Four spins coupled to two boson modes

X and Z are Pauli matrices, a string is a product of them, and a₁ and a₂ annihilate bosons. Enclose the lowest eigenvalue E₀ of
  (a) H = −X₁ − 2X₂ − 2X₃ − 2X₄ + 4a₁†a₁ + (a₁ + a₁†)(2Z₁ + Z₂) + a₂†a₂ + (a₂ + a₂†)(−Z₂ − Z₃ + Z₄)
  (b) H = −3X₁ − 4X₂ − 3X₃ − 3X₄ + 4a₁†a₁ + (a₁ + a₁†)(2Z₁ + Z₂) + a₂†a₂ + (a₂ + a₂†)(Z₂ + 2Z₃ + 2Z₄)
  (c) H = −4X₁ − X₂ − 4X₃ − 2X₄ + a₁†a₁ + (a₁ + a₁†)(2Z₁ + Z₂) + a₂†a₂ + (a₂ + a₂†)(−Z₂ − Z₃ − Z₄)
  (d) H = −X₁ − 2X₂ − X₃ − 4X₄ + a₁†a₁ + (a₁ + a₁†)(Z₁ + Z₂) + 4a₂†a₂ + (a₂ + a₂†)(−Z₂ + Z₃ − Z₄)

Bounds are rounded outwards (lower ones down, upper ones up). Percentages come from the rounded numbers as printed.

(a) A mode of frequency ω that couples to a spin operator Q has ωa†a + (a + a†)Q = ω(a + Q/ω)†(a + Q/ω) − Q²/ω. The first term is nonnegative, and is dropped. Here Q²/ω is
  (2Z₁ + Z₂)²/4 = 5/4 + Z₁Z₂, for a₁
  (−Z₂ − Z₃ + Z₄)²/1 = 3 + 2Z₂Z₃ − 2Z₂Z₄ − 2Z₃Z₄, for a₂
so H ≥ −17/4 + K, with K = −X₁ − 2X₂ − 2X₃ − 2X₄ − Z₁Z₂ − 2Z₂Z₃ + 2Z₂Z₄ + 2Z₃Z₄. On any set of mutually anticommuting strings P, Σ⟨P⟩² ≤ 1, because the operator Σ⟨P⟩P has the mean Σ⟨P⟩² and squares to that same number. These inequalities can be added with weights. The weighted sets
  1 × {X₁, Z₁Z₂}
  2 × {X₂, Z₂Z₃}
  2 × {X₄, Z₂Z₄}
  2 × {X₃, Z₃Z₄}
add up to ⟨X₁⟩² + 2⟨X₂⟩² + 2⟨X₃⟩² + 2⟨X₄⟩² + ⟨Z₁Z₂⟩² + 2⟨Z₂Z₃⟩² + 2⟨Z₂Z₄⟩² + 2⟨Z₃Z₄⟩² ≤ 7. By Cauchy–Schwarz, with each squared coupling divided by its coefficient in that sum,
  ⟨K⟩² ≤ 7·(1 + 4/2 + 4/2 + 4/2 + 1 + 4/2 + 4/2 + 4/2) = 98,
so E₀ ≥ −17/4 − 7√2 ≥ −14.1495.

For an upper bound, give the spins (⟨Z⟩, ⟨X⟩) = (−0.96, 0.28), (−0.96, 0.28), (−0.96, 0.28), (0.96, 0.28), so that ⟨Q⟩ is −2.88 for a₁ and 2.88 for a₂. A coherent state with a = −⟨Q⟩/ω adds −⟨Q⟩²/ω, and ⟨H⟩ = −0.28 − 2·0.28 − 2·0.28 − 2·0.28 − 0.25·8.2944 − 8.2944 = −12.328.

Hence −14.1495 ≤ E₀ ≤ −12.328, a gap of 15% of the trial energy's depth below the mean over all spin states with no bosons (at 0).

(b) Here Q²/ω is
  (2Z₁ + Z₂)²/4 = 5/4 + Z₁Z₂, for a₁
  (Z₂ + 2Z₃ + 2Z₄)²/1 = 9 + 4Z₂Z₃ + 4Z₂Z₄ + 8Z₃Z₄, for a₂
so H ≥ −41/4 + K, with K = −3X₁ − 4X₂ − 3X₃ − 3X₄ − Z₁Z₂ − 4Z₂Z₃ − 4Z₂Z₄ − 8Z₃Z₄. The weighted sets
  3 × {X₁, Z₁Z₂}
  4 × {X₂, Z₂Z₃}
  2 × {X₂, Z₂Z₄}
  2 × {X₄, Z₂Z₄}
  5 × {X₃, Z₃Z₄}
  3 × {X₄, Z₃Z₄}
add up to 3⟨X₁⟩² + 6⟨X₂⟩² + 5⟨X₃⟩² + 5⟨X₄⟩² + 3⟨Z₁Z₂⟩² + 4⟨Z₂Z₃⟩² + 4⟨Z₂Z₄⟩² + 8⟨Z₃Z₄⟩² ≤ 19. By Cauchy–Schwarz,
  ⟨K⟩² ≤ 19·(9/3 + 16/6 + 9/5 + 9/5 + 1/3 + 16/4 + 16/4 + 64/8) = 2432/5,
so E₀ ≥ −32.3045.

For an upper bound, give the spins (⟨Z⟩, ⟨X⟩) = (0.6, 0.8), (0.96, 0.28), (0.96, 0.28), (0.96, 0.28), so that ⟨Q⟩ is 2.16 for a₁ and 4.8 for a₂. Then ⟨H⟩ = −3·0.8 − 4·0.28 − 3·0.28 − 3·0.28 − 0.25·4.6656 − 23.04 = −29.4064.

Hence −32.3045 ≤ E₀ ≤ −29.4064, a gap of 9.9% of the trial energy's depth below the mean over all spin states with no bosons (at 0).

(c) Here Q²/ω is
  (2Z₁ + Z₂)²/1 = 5 + 4Z₁Z₂, for a₁
  (−Z₂ − Z₃ − Z₄)²/1 = 3 + 2Z₂Z₃ + 2Z₂Z₄ + 2Z₃Z₄, for a₂
so H ≥ −8 + K, with K = −4X₁ − X₂ − 4X₃ − 2X₄ − 4Z₁Z₂ − 2Z₂Z₃ − 2Z₂Z₄ − 2Z₃Z₄. The weighted sets
  8 × {X₁, Z₁Z₂}
  1 × {X₂, Z₁Z₂}
  1 × {X₂, Z₂Z₃}
  4 × {X₃, Z₂Z₃}
  4 × {X₄, Z₂Z₄}
  4 × {X₃, Z₃Z₄}
add up to 8⟨X₁⟩² + 2⟨X₂⟩² + 8⟨X₃⟩² + 4⟨X₄⟩² + 9⟨Z₁Z₂⟩² + 5⟨Z₂Z₃⟩² + 4⟨Z₂Z₄⟩² + 4⟨Z₃Z₄⟩² ≤ 22. By Cauchy–Schwarz,
  ⟨K⟩² ≤ 22·(16/8 + 1/2 + 16/8 + 4/4 + 16/9 + 4/5 + 4/4 + 4/4) = 9977/45,
so E₀ ≥ −22.8900.

For an upper bound, give the spins (⟨Z⟩, ⟨X⟩) = (−0.96, 0.28), (−1, 0), (−0.8, 0.6), (−0.96, 0.28), so that ⟨Q⟩ is −2.92 for a₁ and 2.76 for a₂. Then ⟨H⟩ = −4·0.28 − 4·0.6 − 2·0.28 − 8.5264 − 7.6176 = −20.224.

Hence −22.8900 ≤ E₀ ≤ −20.224, a gap of 13% of the trial energy's depth below the mean over all spin states with no bosons (at 0).

(d) Here Q²/ω is
  (Z₁ + Z₂)²/1 = 2 + 2Z₁Z₂, for a₁
  (−Z₂ + Z₃ − Z₄)²/4 = 3/4 − (1/2)Z₂Z₃ + (1/2)Z₂Z₄ − (1/2)Z₃Z₄, for a₂
so H ≥ −11/4 + K, with K = −X₁ − 2X₂ − X₃ − 4X₄ − 2Z₁Z₂ + (1/2)Z₂Z₃ − (1/2)Z₂Z₄ + (1/2)Z₃Z₄. The weighted sets
  3 × {X₁, Z₁Z₂}
  6 × {X₂, Z₁Z₂}
  3 × {X₃, Z₂Z₃}
  5 × {X₄, Z₂Z₄}
  5 × {X₄, Z₃Z₄}
add up to 3⟨X₁⟩² + 6⟨X₂⟩² + 3⟨X₃⟩² + 10⟨X₄⟩² + 9⟨Z₁Z₂⟩² + 3⟨Z₂Z₃⟩² + 5⟨Z₂Z₄⟩² + 5⟨Z₃Z₄⟩² ≤ 22. By Cauchy–Schwarz,
  ⟨K⟩² ≤ 22·(1/3 + 4/6 + 1/3 + 16/10 + 4/9 + (1/4)/3 + (1/4)/5 + (1/4)/5) = 7051/90,
so E₀ ≥ −11.6013.

For an upper bound, give the spins (⟨Z⟩, ⟨X⟩) = (0.96, 0.28), (0.96, 0.28), (−0.6, 0.8), (0.28, 0.96), so that ⟨Q⟩ is 1.92 for a₁ and −1.84 for a₂. Then ⟨H⟩ = −0.28 − 2·0.28 − 0.8 − 4·0.96 − 3.6864 − 0.25·3.3856 = −10.0128.

Hence −11.6013 ≤ E₀ ≤ −10.0128, a gap of 16% of the trial energy's depth below the mean over all spin states with no bosons (at 0).